Six strictly correlated electrons in a harmonic dot

In the continuous plane, six electrons have the angle-averaged density ρ of oscillator orbitals of unit length. By radial nodes and angular momentum, the occupations are 2 in (0, 0) and 4 in (0, 1). Pairs at distance d repel with w = 1/√(d² + 1). V is the least mean repulsion of any plan, a joint distribution of the 6 positions with density ρ.

Bounds on V are rounded outwards (lower ones down, upper ones up), and percentages come from the printed numbers.

A first bound uses only ∫r²ρ = 2·1 + 4·2 = 10. As Σ_{i<j} d² = 6Σ|r_i|² − |Σr_i|², the mean d² of the 15 pairs is at most (2/5)·10 = 4, and since w is falling and convex in d², V is at least 15 times w at that d²: V ≥ 6.70.

Upper bounds. The mean number N(r) within r is 1, 2, … at r = 0.663, 0.926, 1.15, 1.39, 1.69. Cut ρ into 2400 thin annuli of equal weight, deal them into 400 equally likely configurations, optimize each one's angles and rotate it at random. Placing electrons at N(r) = t, 1 + t, 2 + t, … for 0 < t < 1 gives V ≤ 7.49560, the zigzag t, 2 − t, 2 + t, 4 − t, 4 + t, … gives 7.47756, and annealing the deal gives 7.47030 (4 s).

Lower bounds. Suppose w ≥ g = u(r) + u(r′) + Σ_{l≤L} K_l(r, r′) cos lθ at all radii and mutual angles θ, where each kernel K_l is positive semidefinite. Summed over all pairs and self-pairs, its term is a sum of squared multipole moments, which average at least those of ρ (zero for l > 0). So V ≥ 5∫ρu + ½∬ρρK₀ − ½Σ∫ρK_l(r, r). A semidefinite program finds g in 18 radial splines, and interval arithmetic checks it everywhere, lowering it slightly where needed. Gaps to the best plan are relative to its repulsion:
L | unknowns | V ≥ | gap | time | g at r = r′ = 1.2
0 | 171 | 6.13808 | 18% | 4 s | 0.385
1 | 342 | 7.23666 | 3.1% | 5 s | 0.504 + 0.149 cos θ
2 | 513 | 7.43927 | 0.42% | 6 s | 0.546 + 0.202 cos θ + 0.040 cos 2θ
3 | 684 | 7.46764 | 0.036% | 8 s | 0.563 + 0.226 cos θ + 0.057 cos 2θ + 0.011 cos 3θ
4 | 855 | 7.46771 | 0.035% | 8 s | 0.563 + 0.226 cos θ + 0.057 cos 2θ + 0.011 cos 3θ
Terms of g under 0.0005 in size are left out.

So 7.46771 ≤ V ≤ 7.47030. What follows is uncertified.

The bound's derivative approximates the Kantorovich potential v = δV/δρ; a trap −v would balance the repulsion. The last three columns are averages over the best plan, for an electron at r and for the count within r:
r | N(r) | ρ | v − v(2.2) | outward force | distance to nearest neighbour | count's variance
0.31 | 0.20 | 0.69 | 1.32 | 0.28 | 1.1 | 0.16
0.52 | 0.60 | 0.75 | 1.25 | 0.47 | 1.1 | 0.24
0.7 | 1.12 | 0.77 | 1.15 | 0.63 | 1.1 | 0.11
0.85 | 1.68 | 0.76 | 1.05 | 0.72 | 1.2 | 0.89
0.97 | 2.19 | 0.72 | 0.962 | 0.79 | 1.1 | 0.95
1.1 | 2.77 | 0.65 | 0.857 | 0.83 | 1.2 | 0.53
1.2 | 3.21 | 0.59 | 0.773 | 0.85 | 1.2 | 0.53
1.3 | 3.65 | 0.51 | 0.688 | 0.85 | 1.3 | 0.83
1.5 | 4.42 | 0.37 | 0.519 | 0.83 | 1.3 | 1.04
1.6 | 4.74 | 0.30 | 0.437 | 0.81 | 1.4 | 0.63
1.9 | 5.45 | 0.14 | 0.206 | 0.72 | 1.6 | 0.25
2.2 | 5.80 | 0.054 | 0 | 0.64 | 1.8 | 0.16

How closely the rounded series for g follow w at r = r′ = 1.2:
θ | w | L = 1 | L = 2 | L = 4
15° | 0.954 | 0.648 | 0.776 | 0.838
30° | 0.849 | 0.633 | 0.741 | 0.787
45° | 0.737 | 0.609 | 0.689 | 0.715
60° | 0.640 | 0.579 | 0.627 | 0.637
75° | 0.565 | 0.543 | 0.564 | 0.564
90° | 0.508 | 0.504 | 0.506 | 0.506
105° | 0.465 | 0.465 | 0.459 | 0.463
120° | 0.434 | 0.430 | 0.425 | 0.433
150° | 0.396 | 0.375 | 0.391 | 0.396
180° | 0.385 | 0.355 | 0.384 | 0.383

Each program's dual is a relaxed pair distribution. In any plan 6 + 2⟨Σ_{i<j} cos lθ⟩ is a mean square, but these distributions need to keep it nonnegative only for l ≤ L:
l | L = 1 | L = 2 | L = 4 | plan
1 | 0.2 | 0.2 | 0.3 | 0.4
2 | −20 | 0.6 | 0.8 | 0.5
3 | 20 | −15 | 0.6 | 0.5
4 | 24 | 25 | 2.3 | 1.1
5 | −14 | 7 | 14 | 16
6 | −1.4 | 13 | 9 | 13

Some of the plan's configurations, as radii and angles from the outermost, with their repulsion before rounding:
1.5 at 0°, 1.5 at 81°, 1.4 at 220°, 1.0 at 288°, 1.0 at 152°, 0.22 at 39°: repulsion 7.64
2.1 at 0°, 1.3 at 84°, 1.3 at 222°, 0.99 at 154°, 0.98 at 291°, 0.38 at 20°: repulsion 7.50
2.4 at 0°, 1.2 at 84°, 1.2 at 221°, 0.99 at 291°, 0.98 at 154°, 0.48 at 14°: repulsion 7.40
1.9 at 0°, 1.5 at 105°, 1.5 at 235°, 0.82 at 171°, 0.78 at 298°, 0.56 at 46°: repulsion 7.42
1.8 at 0°, 1.7 at 113°, 1.6 at 235°, 0.76 at 298°, 0.72 at 175°, 0.63 at 54°: repulsion 7.39